Lehmann's bounds on three ¹Ag levels of He₄⁶⁺ (trans chain, R = 1.25 bohr)

Two electrons move in the continuum around fixed nuclei: He(1), He(2), He(3) and He(4) form a chain with bonds R, bond angles of 120° and a dihedral angle of 180°, where R = 1.25. In atomic units Ĥ = h₁ + h₂ + 1/r₁₂, with h = −∇²/2 − 2/r_He(1) − 2/r_He(2) − 2/r_He(3) − 2/r_He(4). Energies omit the nuclear repulsion, 3·4/1.25 + 2·4/2.165 + 4/3.307 ≈ 14.505. The point group is C2h, with He(1) at (1.25, 1.08, 0), He(2) at (0.63, 0, 0), He(3) at (−0.63, 0, 0) and He(4) at (−1.25, −1.08, 0). In the sector ¹Ag (totally symmetric), the levels are E₀ ≤ E₁ ≤ …, with each multiplet counted once. Enclose the lowest few together.

Energy bounds are rounded outwards (lower ones and ρ down, upper ones up), and certified gaps are rounded up. Heights above E₀ and their percentages come from the printed bounds.

The states of h below −1.95 are counted by the eigenvalues above 1 of its Birman–Schwinger kernel. Expanding that in 1540 Sturmians, with a bound on the rest, shows that eigenvalue number 18 is at most 0.977, so there are only 17: 6×ag + 6×bu + 3×au + 2×bg. Gaussian orbitals |i⟩ approximate those, and 4×ag + 3×bu + 2×bg + au more allow for correlation. Bounds on their residuals prove h ≥ Σ eᵢ|i⟩⟨i| − 1.95(1 − P), where P projects on all 27. These are the main ones used below, with their radius about the centre of charge, their mean inverse distance from each kind of centre (which shows where they sit) and their e:

orbital | √⟨r²⟩ | ⟨1/r_He(1)⟩ | ⟨1/r_He(2)⟩ | e
1ag | 0.944 | 0.69 | 1.46 | −6.530
1bu | 1.32 | 0.92 | 1.17 | −5.664
2ag | 1.69 | 1.21 | 0.77 | −4.723
2bu | 1.46 | 0.86 | 1.07 | −4.438
3ag | 1.8 | 0.59 | 0.73 | −3.099
4ag | 2.0 | 0.48 | 0.65 | −2.958

Without repulsion a configuration has its bare energy, the sum of its e. A state with an electron outside P is only known to lie above −6.530 − 1.95 = −8.480, a ceiling on every bound from these orbitals. Bazley's projection restores part of the repulsion: by Cauchy–Schwarz, 1/r₁₂ is at least the operator that is (Q r₁₂ Q)⁻¹ on a set Q of configurations and 0 elsewhere, so that replacement lowers every level.

Alone in Q, a configuration is lifted by 1/⟨r₁₂⟩, which is less than its true ⟨1/r₁₂⟩, while the others stay at their bare energies. The lowest few are:

sector | configuration | bare | ⟨r₁₂⟩ | bare + 1/⟨r₁₂⟩ | ⟨1/r₁₂⟩
¹Ag | (1ag)² | −6.530 − 6.530 = −13.060 | 1.207 | −12.23 | 1.11
¹Ag | (1bu)² | −5.664 − 5.664 = −11.328 | 1.663 | −10.73 | 0.884
¹Ag | 1ag 2ag | −6.530 − 4.723 = −11.253 | 1.725 | −10.67 | 0.839
¹Ag | 1bu 2bu | −5.664 − 4.438 = −10.102 | 1.700 | −9.51 | 0.933
¹Ag | 1ag 3ag | −6.530 − 3.099 = −9.629 | 1.833 | −9.08 | 0.720
¹Ag | 1ag 4ag | −6.530 − 2.958 = −9.488 | 2.042 | −9.00 | 0.637
¹Ag | (2ag)² | −4.723 − 4.723 = −9.446 | 2.059 | −8.96 | 0.830

That projection supplies a ρ ≤ Eₙ. Take the lowest n Ritz functions ψ of K correlated Gaussians, with upper bounds λ and residuals r = (Ĥ − λ)ψ. If their matrix of (Ĥ − x)(Ĥ − ρ) has k negative eigenvalues, then at least k levels lie between x and ρ, so Eₙ₋ₖ > x. That is Lehmann's bound. Even with half its kinetic energy, h is certified to stay above −9.2. So with T the electrons' kinetic energy and any s > 0, Ĥ + c ≥ (T + s)/2 for c = 18.4 + s/2. Dividing the product by Ĥ + c gives a weighted bound, in which (ρ + c)μ takes the place of ‖r‖² when x is near λ, for a certified μ ≥ 2⟨r|(T + s)⁻¹|r⟩. For comparison, "one by one" estimates the gap from applying that to single functions from the top down, each taking as its ρ the better of the result for the level above and Bazley's bound on it.

¹Ag has 10·11/2 (ag⊗ag) + 9·10/2 (bu⊗bu) + 4·5/2 (au⊗au) + 4·5/2 (bg⊗bg) = 120 configurations. With Q made from the lowest orbitals:

orbitals | size of Q | E₀ ≥ | E₁ ≥ | E₂ ≥ | E₃ ≥
1 | 1 | −12.232 | −11.328 | −11.253 | −10.102
2 | 2 | −12.203 | −11.253 | −10.669 | −10.102
3 | 4 | −12.180 | −10.733 | −10.486 | −10.102
4 | 6 | −12.169 | −10.711 | −10.479 | −9.629
6 | 10 | −12.161 | −10.694 | −10.477 | −9.629
9 | 18 | −12.148 | −10.689 | −10.467 | −9.422
13 | 34 | −12.146 | −10.687 | −10.461 | −9.409
17 | 51 | −12.141 | −10.681 | −10.444 | −9.406
22 | 85 | −12.122 | −10.661 | −10.421 | −9.391
27 | 120 | −12.117 | −10.654 | −10.411 | −9.377

Take n = 3, ρ = −9.377, s = 5 and c = 20.9. In brackets is each Ritz value's gap to its weighted lower bound, with both rounded outwards:

K | λ₀ | λ₁ | λ₂ | seconds
12 | −12.014 (0.509) | −10.505 (1.650) | −10.243 (1.816) | 0.9
24 | −12.052 (0.169) | −10.589 (0.438) | −10.322 (0.668) | 1.8
48 | −12.069 (0.026) | −10.607 (0.102) | −10.349 (0.140) | 4.4
96 | −12.0720 (0.0051) | −10.611 (0.017) | −10.353 (0.029) | 13
192 | −12.07246 (0.00069) | −10.6125 (0.0021) | −10.3548 (0.0034) | 49
384 | −12.072521 (0.000079) | −10.61262 (0.00027) | −10.35496 (0.00041) | 200

At K = 384, the certified gaps compare with the estimates from the matrix's diagonal alone:

level | ‖r‖²/(ρ − λ) | unweighted gap | μ(ρ + c)/(ρ − λ) | weighted gap | one by one
E₀ | 0.183/2.695521 ≈ 0.068 | 0.069 | 1.82×10⁻⁵·11.523/2.695521 ≈ 7.8×10⁻⁵ | 0.000079 | 0.00013
E₁ | 0.235/1.23562 ≈ 0.19 | 0.20 | 2.82×10⁻⁵·11.523/1.23562 ≈ 0.00026 | 0.00027 | 0.0012
E₂ | 0.294/0.97796 ≈ 0.30 | 0.31 | 3.43×10⁻⁵·11.523/0.97796 ≈ 0.00040 | 0.00041 | 0.00040

level | leading configurations (uncertified) | best enclosure | height above E₀
E₀ | (1ag)² 94% | [−12.072600, −12.072521] | —
E₁ | (1bu)² 47%, 1ag 2ag 43% | [−10.61289, −10.61262] | [1.459631, 1.459980] (±0.012%)
E₂ | 1ag 2ag 50%, (1bu)² 46% | [−10.35537, −10.35496] | [1.717151, 1.717640] (±0.014%)